Ag²⁵⁺ with a weaker or stronger exclusion principle

Ag²⁵⁺ (titanium-like silver) has 22 electrons and a fixed nucleus, with H = Σᵢ(−½∇ᵢ² − 47/rᵢ) + W (continuum, nonrelativistic, atomic units), where W sums 1/rᵢⱼ over 231 pairs. Suppose that the electrons were fermions with g spin states: g = 2 is the real case, and g = 22 has the same lowest energy as bosons. Bound the lowest energy E(g) for g = 1, 2, 3, 5, 12 and 22.

Bounds on energies and on their ratios are rounded outwards (lower ones down, upper ones up). Gaps and percentages come from the printed numbers.

Without W, shell n holds gn² particles at −1104.5/n²:

g | shell populations | Σ 1/(2n²) | E(g) ≥
1 | 1, 4, 9, 8 | 7/4 | −3865.8
2 | 2, 8, 12 | 8/3 | −5890.7
3 | 3, 12, 7 | 61/18 | −7486.1
5 | 5, 17 | 37/8 | −10216.7
12 | 12, 10 | 29/4 | −16015.3
22 | 22 | 11 | −24299.0

Smearing the 22 electrons to Gaussians of width s lowers their repulsion, and their difference from a screening charge (charges q shaped like exp(−r²/a²)) has a positive Coulomb energy. Dropping that square gives Onsager's inequality W ≥ Σᵢu(rᵢ) − D, with u(r) = maxₛ[Σq erf(r/√(a² + s²))/r − 1/(√(2π)s)] and D = ΣΣqq′/√(π(a² + a′²)). That leaves independent electrons, whose lowest levels we add up. This holds for every g, with g(2l + 1) places in each level of −½∇² − 47/r + u.

For g = 1, (q, a) = (1, 0.042), (3.2, 0.098), (8.1, 0.23), (9.7, 0.56) gives D ≤ 649.51 and, per electron, the lower bounds 1s −1005.71, 2s −198.26, 2p³ −193.88, 3s −68.35, 3p³ −66.08, 3d⁵ −61.61, 4s −31.98, 4p³ −30.89, 4d⁴ −28.83, so E(1) ≥ −2600.22 − 649.51 ≥ −3249.8. Hartree–Fock for 1s 2s 2p³ 3s 3p³ 3d⁵ 4s 4p³ 4d⁴ gives E(1) ≤ −3202.9.

For g = 2, (q, a) = (1.9, 0.033), (7, 0.1), (13.1, 0.3) gives D ≤ 1030.12 (the unrounded sum of self-energies near 43.6, 195, 228 and cross terms near 143, 93.1, 327) and, per electron, the lower bounds 1s² −954.83, 2s² −172.88, 2p⁶ −164.81, 3s² −58.31, 3p⁶ −55.10, 3d⁴ −49.40, so E(2) ≥ −3889.10 − 1030.12 ≥ −4919.3. Hartree–Fock for [Ar] 3d⁴ gives E(2) ≤ −4819.9.

For g = 3, (q, a) = (1.8, 0.025), (3.1, 0.061), (9.1, 0.12), (8, 0.33) gives D ≤ 1316.42 and, per electron, the lower bounds 1s³ −916.97, 2s³ −159.12, 2p⁹ −148.27, 3s³ −55.28, 3p⁴ −51.63, so E(3) ≥ −4935.06 − 1316.42 ≥ −6251.5. Hartree–Fock for 1s³ 2s³ 2p⁹ 3s³ 3p⁴ gives E(3) ≤ −6106.0.

For g = 5, (q, a) = (2, 0.02), (3, 0.041), (12.2, 0.11), (4.8, 0.2) gives D ≤ 1922.57 and, per electron, the lower bounds 1s⁵ −856.94, 2s⁵ −137.55, 2p¹² −123.43, so E(5) ≥ −6453.61 − 1922.57 ≥ −8376.2. Hartree–Fock for 1s⁵ 2s⁵ 2p¹² gives E(5) ≤ −8144.9.

For g = 12, (q, a) = (3.1, 0.016), (7.4, 0.033), (5, 0.1), (6.5, 0.18) gives D ≤ 2970.48 and, per electron, the lower bounds 1s¹² −753.14, 2s¹⁰ −126.36, so E(12) ≥ −10301.28 − 2970.48 ≥ −13271.8. Hartree–Fock for 1s¹² 2s¹⁰ gives E(12) ≤ −12838.9.

For g = 22, (q, a) = (2.9, 0.014), (11.6, 0.028), (7.5, 0.056) gives D ≤ 5763.24 (the unrounded sum of self-energies near 240, 1917, 401 and cross terms near 1213, 425, 1568) and, per electron, the lower bounds 1s²² −594.88, so E(22) ≥ −13087.36 − 5763.24 ≥ −18850.6. Hartree–Fock for 1s²² gives E(22) ≤ −18054.6. By hand, 22 copies of exp(−ζr) with ζ = 47 − 5 × 21/16 = 40.4375 give −22ζ²/2 ≤ −17987.1.

Each gap, split by evaluating the steps in the determinant, against its exchange and self-interaction energy X (uncertified):

g | gap | gap/upper bound's size | smearing loss | dropped square | the rest | X | gap/X
1 | 46.9 | 1.5% | 17.6 | 28.8 | 0.5 | 87.6 | 0.54
2 | 99.4 | 2.1% | 44.4 | 54.1 | 0.9 | 111 | 0.90
3 | 145.5 | 2.4% | 66.6 | 77.6 | 1.3 | 126 | 1.2
5 | 231.3 | 2.8% | 106.6 | 122.5 | 2.2 | 156 | 1.5
12 | 432.9 | 3.4% | 190.1 | 239.0 | 3.8 | 195 | 2.2
22 | 796.0 | 4.4% | 334.9 | 452.7 | 8.4 | 271 | 2.9

Thomas–Fermi theory would make E proportional to g^(2/3), which ratios of the bounds can test.

g | (g/2)^(2/3) | E(g)/E(2), certified | that scaling is
1 | 0.630 | 0.651 to 0.675 | too small
3 | 1.310 | 1.241 to 1.298 | too large
5 | 1.842 | 1.655 to 1.738 | too large
12 | 3.302 | 2.609 to 2.754 | too large
22 | 4.946 | 3.670 to 3.911 | too large

So the exclusion principle costs Ag²⁵⁺ between 13135.3 and 14030.7 hartree.